TM gap above band 5 of a centred rectangular photonic crystal of round rods, with plane group c2mm

Light in the plane of an infinite crystal obeys −∇²E = (2πν)² εE, for the field perpendicular to the plane, where ν is 1 over the vacuum wavelength. The cell is spanned by perpendicular vectors of lengths 1 and 1.5, with the extra translation (1/2, 1/2). With centres in fractional coordinates, ε = 12 in discs of radius 0.06 centred at (0.15, 0.15), (0.15, 0.85), (0.35, 0.35) and (0.35, 0.65); ε = 12 in discs of radius 0.05 centred at (0.15, 1/2) and (0.35, 0); and ε = 1 elsewhere. Bound max ν₅(k) and min ν₆(k) over the Brillouin zone.

Bounds, including that on |k|, are rounded outwards (lower ones down, upper ones up). So are the percentages that bound gap/midgap, which come from the printed bounds on ν.

Wave vectors are listed in the reciprocal basis, so exp(2πi G·r) is periodic for integers G = (h, j) with h + j even, and |G|² = h² + (4/9)j². The discs fill f = 8×π×0.06²/1.5 ≈ 0.06032 and 4×π×0.05²/1.5 ≈ 0.02094 of the cell. So ε has mean 1.894 and Fourier coefficients 11 × Σ f F S, where F = 2J₁(x)/x at x = 2π|G| × radius, and S is the mean of exp(−2πi G·r) over the centres. These are the first few, with each entry calculated from unrounded values:

G | G² | x | F | S | coefficient
(1, 1) | 13/9 | 0.45, 0.38 | 0.975, 0.982 | 0.345, −0.588 | 0.090
(0, 2) | 16/9 | 0.50, 0.42 | 0.969, 0.978 | −0.309, 1 | 0.027
(2, 0) | 4 | 0.75, 0.63 | 0.931, 0.951 | −0.309, −0.309 | −0.259
(1, 3) | 5 | 0.84, 0.70 | 0.914, 0.940 | −0.559, −0.588 | −0.466
(2, 2) | 52/9 | 0.91, 0.76 | 0.901, 0.930 | 0.095, −0.309 | −0.009
(0, 4) | 64/9 | 1.01, 0.84 | 0.879, 0.915 | −0.809, 1 | −0.261
(3, 1) | 85/9 | 1.16, 0.97 | 0.841, 0.888 | −0.559, 0.951 | −0.118

Write [g] for a function's matrix in the kept plane waves. Ritz's method, with [ε], gives upper bounds. By Cauchy–Schwarz, multiplication by a positive g is at least the operator that is [1/g]⁻¹ on those waves and 0 on the rest. Apply that to g = c − ε, with a constant c > 12. The omitted waves then decouple and see ε = c. So replacing [ε] by c − [1/g]⁻¹ gives lower bounds, so long as each omitted wave has |k + G|² ≥ cν².

Symmetry and time reversal leave 1/4 of the zone, a quadrilateral with corners Γ = (0, 0), (0, 1), (13/18, 0) and (5/18, 1). There |k| ≤ 0.723, so c = (least omitted |G| − 0.723)²/1.02², rounded down, serves up to ν = 1.02. Where a coarse search puts the edges:

waves | next G² | c | ν₅ at (1/2, 1/2) | ν₆ at (13/24, 0) | time
17 | 64/9 | 3.63 | ≤ 0.946, no lower bound | ≤ 1.036, no lower bound | 2 ms
43 | 20 | 13.5 | [0.658, 0.899] | [0.683, 0.956] | 5 ms
133 | 541/9 | 47.5 | [0.842, 0.859] | [0.889, 0.912] | 22 ms
347 | 149 | 126 | [0.8523, 0.8558] | [0.9022, 0.9060] | 0.2 s

With 347 waves, the symmetry points and corners have:

k | vacuum ν² | ν₅ | ν₆
Γ | 0, 13/9 (×4), 16/9 (×2) | [0.767, 0.771] | [0.943, 0.948]
(1/2, 1/2) | 13/36 (×2), 5/4 (×2), 85/36 (×2) | [0.852, 0.856] | [0.902, 0.907]
(0, 1) | 4/9 (×2), 1 (×2), 25/9 (×4) | [0.838, 0.843] | [0.931, 0.936]
(13/18, 0) | 0.52 (×3), 1.63, 2.30 (×2) | [0.824, 0.829] | [0.916, 0.921]

The quadratic form is convex in k. So on a triangle, the top Ritz value in the centre's five lowest states is greatest at a corner, and bounds ν₅ from above. Five triangles give ν₅ ≤ 0.8891, as the worst cell keeps the better bound that the same test gave on a larger cell, from which it was cut:

corners | its ν there | bound kept from a larger cell
Γ, (0, 1), (5/18, 1) | 0.8630, 0.8667, 0.8586 | –
Γ, (13/36, 0), (1/2, 1/2) | 0.8001, 0.8510, 0.8860 | –
Γ, (1/2, 1/2), (5/36, 1/2) | 0.8132, 0.8923, 0.8065 | 0.8891 on Γ, (1/2, 1/2), (5/18, 1)
(5/36, 1/2), (1/2, 1/2), (5/18, 1) | 0.8133, 0.8866, 0.8530 | –
(13/36, 0), (13/18, 0), (1/2, 1/2) | 0.8746, 0.8465, 0.8678 | –

For ν₆, take the lower-bound form, replace it by its tangent in k at the centre, and add a large penalty, of rank five, on its own five lowest states there. The least eigenvalue is then at most ν₆², and concave in k, so it's least at a corner. Five triangles give ν₆ ≥ 0.8801:

corners | its ν there
Γ, (0, 1), (5/18, 1) | 0.9098, 0.9164, 0.8972
Γ, (13/36, 0), (1/4, 1/4) | 0.9377, 0.9106, 0.9268
Γ, (1/2, 1/2), (5/18, 1) | 0.9182, 0.8801, 0.8885
(1/4, 1/4), (13/36, 0), (1/2, 1/2) | 0.9246, 0.9117, 0.8874
(13/36, 0), (13/18, 0), (1/2, 1/2) | 0.8891, 0.8888, 0.8886

Now bisect the worst cell repeatedly, each half keeping its parent's bound if that is better.

triangles | max ν₅ ≤ | min ν₆ ≥ | gap/midgap ≥ | time
2 + 2 | 0.9532 | 0.7909 | not proved | 0.1 s
5 + 5 | 0.8891 | 0.8801 | not proved | 0.4 s
20 + 20 | 0.8648 | 0.8958 | 3.5% | 1.6 s
80 + 80 | 0.8561 | 0.9014 | 5.1% | 6.2 s
240 + 240 | 0.8558 | 0.9019 | 5.2% | 21 s

So 0.8558 < ν < 0.9019 has no TM mode. Conversely ν₅ ≥ 0.8523 at (1/2, 1/2) and ν₆ ≤ 0.9060 at (13/24, 0), which encloses both edges and limits the ratio to 6.2%. Before rounding, the cutoff's uncertainty in those two levels makes up 96% of the enclosures' combined width. The Ritz states of ν₅ at (1/2, 1/2) and ν₆ at (1/2, 1/2) hold 85% and 82% of their electric energy where ε = 12.

TE modes fill this gap: band 2 runs from below 0.566 at (1/2, 1/2) to above 1.019 at Γ.

With 149 waves and other sizes:

radius | max ν₅ | min ν₆
0.045, 0.035 | [0.976, 1.023] | [1.045, 1.102]
0.055, 0.045 | [0.876, 0.906] | [0.927, 0.967]
0.065, 0.055 | [0.798, 0.818] | [0.837, 0.863]
0.075, 0.065 | [0.737, 0.753] | [0.765, 0.786]